An electron in a nanocrystal of cubic symmetry with 38 facets

In nm, the crystal is cut out by x ≤ 5, x + y + z ≤ 8 and 3x + y + z ≤ 16, with their images under every permutation and sign change of x, y and z. Bound the lowest eigenvalue λ of the continuum −∇² with hard walls, and the confinement energy 38.1λ/m meV for an effective mass of m = 0.067 electron masses.

Bounds are rounded outwards (lower ones down, upper ones up). Gaps, percentages and energies in meV come from the printed bounds.

facet | copies | corners | area | distance from (0, 0, 0) | copies×area/distance
x = 5 | 6 | (5, 0, −1), (5, 1, 0), (5, 0, 1), (5, −1, 0) | 2 | 5 | 12/5
x + y + z = 8 | 8 | (4, 4, 0), (0, 4, 4), (4, 0, 4) | 8√3 | 8√3/3 | 24
3x + y + z = 16 | 24 | (5, 0, 1), (5, 1, 0), (4, 4, 0), (4, 0, 4) | 5√11/2 | 16√11/11 | 165/4

The volume is 20 + 512/3 + 320 = 1532/3, and a ball of that volume has a lower level (Faber–Krahn), so λ ≥ 0.4014. A trial state that is constant on scaled copies of the surface gives λ ≤ π²Σ(area/distance)/(3×volume) ≈ π²×67.650/(3×510.67), at most 0.4359.

The section at height z or −z has the area S = 84 − 8z − 2z² for 0 ≤ z ≤ 1, 256/3 − 32z/3 − 2z²/3 for 1 ≤ z ≤ 4 and 512 − 192z + 18z² for 4 ≤ z ≤ 5. By Faber–Krahn in the plane it costs at least V = (2.4048255…)²π/S, so the lowest level of −f″ + Vf is a lower bound. With each slab's least V, integrate −f″ + Vf = 0.371f downwards from f(5) = 0:

down to z | largest S | V ≥ | −f′/f
4.75 | 6.125 | 2.96 | 4.21
4.5 | 12.50 | 1.45 | 2.21
4.25 | 21.125 | 0.860 | 1.50
4 | 32.00 | 0.567 | 1.13
3.75 | 35.96 | 0.505 | 0.908
3.5 | 39.83 | 0.456 | 0.757
3.25 | 43.63 | 0.416 | 0.646
3 | 47.33 | 0.383 | 0.559
2.75 | 50.96 | 0.356 | 0.487
2.5 | 54.50 | 0.333 | 0.426
2.25 | 57.96 | 0.313 | 0.372
2 | 61.33 | 0.296 | 0.323
1.75 | 64.63 | 0.281 | 0.278
1.5 | 67.83 | 0.267 | 0.235
1.25 | 70.96 | 0.256 | 0.195
1 | 74.00 | 0.245 | 0.156
0.75 | 76.88 | 0.236 | 0.117
0.5 | 79.50 | 0.228 | 0.079
0.25 | 81.88 | 0.221 | 0.041
0 | 84.00 | 0.216 | 0.0019

With no node and f still growing at the middle, λ ≥ 0.371. Among states even under x → −x, y → −y and z → −z, Liu's Crouzeix–Raviart bound (9127 faces) puts the first two levels above 0.391 and 1.17. Given the second, Lehmann–Goerisch turns each Ritz upper bound into a lower one, here with polynomials on 87 tetrahedra:

degree | functions | lower | upper | gap/upper | time
2 | 131 | 0.4067 | 0.4120 | 1.3% | 30 ms
3 | 423 | 0.40843 | 0.40887 | 0.11% | 50 ms
4 | 982 | 0.40857 | 0.40870 | 0.032% | 0.1 s
6 | 3249 | 0.408618 | 0.408639 | 0.0051% | 0.6 s

With 0.408618 ≤ λ ≤ 0.408639, the energy is 232.363 to 232.376 meV, of which Faber–Krahn proves 98% and the slices 91%. The lowest level that is odd under x → −x lies in [0.83459, 0.83492], by the same method, so it is 242.21 to 242.42 meV higher.